The 6hσ level of OH⁸⁺ at R = 5 bohr

An electron in ℝ³ has H = −½Δ − 8/r_A − 1/r_B in atomic units, with A and B fixed 5 apart. In ξ = (r_A+r_B)/5 and η = (r_B−r_A)/5, 6hσ has axial angular momentum m = 0, no node in ξ and 5 nodes in η. We enclose the 6hσ eigenvalue E.

Bounds are rounded outwards (lower ones down, upper ones up). Gaps and percentages come from the printed numbers, unless stated otherwise.

At R = 0 the level is the 6h state of charge 9, at −9/8. The levels 1sσ, 2pσ, … differ only in η nodes and never cross. At large R the first 5 go to A's n = 1 to 5, so 6hσ ends at −8/9 on A, with n = 6 and parabolic numbers n₁ = 0, n₂ = 5.

With E = −(2/25)p², 2r_Ar_B(H−E) splits into
X = −∂(ξ²−1)∂ + p²(ξ²−1) − 45ξ on ξ > 1 and Y = −∂(1−η²)∂ + p²(1−η²) − 35η on |η| < 1.
Let α be X's lowest eigenvalue, and β Y's sixth. Both grow with p, and they cancel at the p of 6hσ. So any p and λ with α ≥ λ ≥ −β prove E ≥ −(2/25)p², and the reverse inequalities prove the reverse.

For a lower bound take p = 4.15 and λ = −43.3, and put ν = 45/2p = 450/83 and x = 8.3(ξ−1). Expand in Laguerre functions, f = e^(−x/2) Σ cₖLₖ(x). X is the diagonal 16.6(k+1/2) − ν(ν−1) − 45, plus D†D with D = x d/dx + x/2 − 367/83. D†D is a sum of squares that link neighbouring k. Dropping the squares that reach k ≥ 3 can only lower X + 43.3. It leaves a diagonal tail ≥ 32.4 and this form, exact in the proof and rounded here:
−17.37c₀² − 0.7730c₁² + 15.83c₂² + (4.422c₀ + c₁)² + (3.422c₁ + 2c₂)².
Gaussian elimination, here and below on the exact form, gives the pivots 2.18 (c₀), 2.96 (c₁), 4.00 (c₂). Each negative one counts an eigenvalue under λ, and with no negative pivot, α ≥ −43.3.

On series Σ (2l+1)uₗPₗ(η) of Legendre polynomials, Y − 43.3 has the form Σ [(2l+1)(l²+l−78.3)uₗ² + 35(l+1)(uₗ−uₗ₊₁)² + 17.2225(l+1)(l+2)(uₗ−uₗ₊₂)²/(2l+3)]. Dropping the squares that reach l ≥ 11 leaves a tail ≥ 53.7 and this symmetric 11×11 band matrix:
l | diagonal | to l+1 | to l+2 | pivot
0 | −31.82 | −35 | −11.48 | −31.8
1 | −103.2 | −70 | −20.67 | −64.7
2 | −145.5 | −105 | −29.52 | −90.5
3 | −160.2 | −140 | −38.27 | −70.5
4 | −133.2 | −175 | −46.97 | 53.4
5 | −52.39 | −210 | −55.64 | −277
6 | 94.37 | −245 | −64.30 | 402
7 | 319.1 | −280 | −72.94 | 247
8 | 633.8 | −315 | −81.58 | 237
9 | 960.2 | −350 | – | 242
10 | 1097 | – | – | 78.8
With 5 negative pivots, β ≥ 43.3 and E ≥ −(2/25)(4.15)² ≥ −1.378.

For an upper bound keep every square, but set the coefficients with k ≥ 3 or l ≥ 11 to zero, which can only raise α and β. At p = 4.1, λ = −43.3 and ν = 225/41, X + 43.3 gives
−18.13c₀² − 1.728c₁² + 14.67c₂² + (4.488c₀ + c₁)² + (3.488c₁ + 2c₂)² + (2.488c₂)²,
which is about −3.2 at (c₀, c₁, c₂) = (6, −3, 1), so α < −43.3. Y − 43.3 gives Σ [(2l+1)(l²+l−78.3)uₗ² + 35(l+1)(uₗ−uₗ₊₁)² + 16.81(l+1)(l+2)(uₗ−uₗ₊₂)²/(2l+3)]:
l | diagonal | to l+1 | to l+2 | pivot
0 | −32.09 | −35 | −11.21 | −32.1
1 | −103.7 | −70 | −20.17 | −65.6
2 | −146.5 | −105 | −28.82 | −91.6
3 | −161.6 | −140 | −37.36 | −72.3
4 | −135.0 | −175 | −45.85 | 49.2
5 | −54.64 | −210 | −54.31 | −313
6 | 91.70 | −245 | −62.76 | 374
7 | 316.0 | −280 | −71.20 | 229
8 | 630.3 | −315 | −79.63 | 195
9 | 1047 | −350 | – | 157
10 | 1577 | – | – | −167
With 6 negative pivots, β < 43.3 and E < −1.344.

Keeping N Laguerre and L Legendre terms, and tuning p, gives these bounds on E. The spreads are the distances between the two bounds on α, and on β, at the true p.
N | L | α spread | β spread | lower | upper | gap/(−E) | time
0 | 0 | – | – | −49.9 | none | – | 6 ms
2 | 7 | 4 | 13 | −2.47 | −1.01 | 108% | 10 ms
3 | 9 | 0.1 | 2 | −1.49 | −1.30 | 14% | 10 ms
3 | 11 | 0.1 | 0.2 | −1.370 | −1.351 | 1.4% | 10 ms
4 | 13 | 0.001 | 0.001 | −1.35449 | −1.35431 | 0.013% | 8 ms
5 | 15 | 9×10⁻⁷ | 5×10⁻⁶ | −1.35434236 | −1.35434196 | 3.0×10⁻⁵% | 10 ms
6 | 17 | 7×10⁻¹⁰ | 7×10⁻⁹ | −1.35434200303 | −1.35434200252 | 3.8×10⁻⁸% | 10 ms
The first row, with no squares, solves 2p + 22.5/p − 506.25/p² = 50. With long cuts but one whole group of squares omitted, the bound is −5.20 without 35(1−η) (284% too low), −2.88 without p²(1−η²) (113% too low) and −2.21 without D†D (63% too low).

Uncertified, the eigenfunctions of X and Y for 6hσ have ⟨ξ⟩ = 1.290, ⟨ξ²⟩ = 1.730, ⟨η⟩ = −0.297 and ⟨η²⟩ = 0.541. So ⟨1/r_A⟩ = (2/5)(1.290 − 0.297)/(1.730 − 0.541) = 0.334, ⟨1/r_B⟩ = (2/5)(1.290 + 0.297)/(1.730 − 0.541) = 0.534. Their unrounded values give ⟨−½Δ⟩ = 1.85 and, by the virial theorem, dE/dR = −0.10.

Going through the components of 6h up to m = 4, cuts that reach a gap of 0.01% before rounding give:
level | ξ, η nodes | p | N | L | E
6hσ | 0, 5 | 4.1 | 4 | 14 | [−1.3545, −1.3543]
6hπ | 0, 4 | 3.9 | 4 | 12 | [−1.2088, −1.2086]
6hδ | 0, 3 | 3.8 | 4 | 11 | [−1.1321, −1.1320]
6hφ | 0, 2 | 3.7 | 4 | 10 | [−1.0883, −1.0882]
6hγ | 0, 1 | 3.6 | 4 | 9 | [−1.0604, −1.0603]
This proves 6hσ < 6hπ < 6hδ < 6hφ < 6hγ.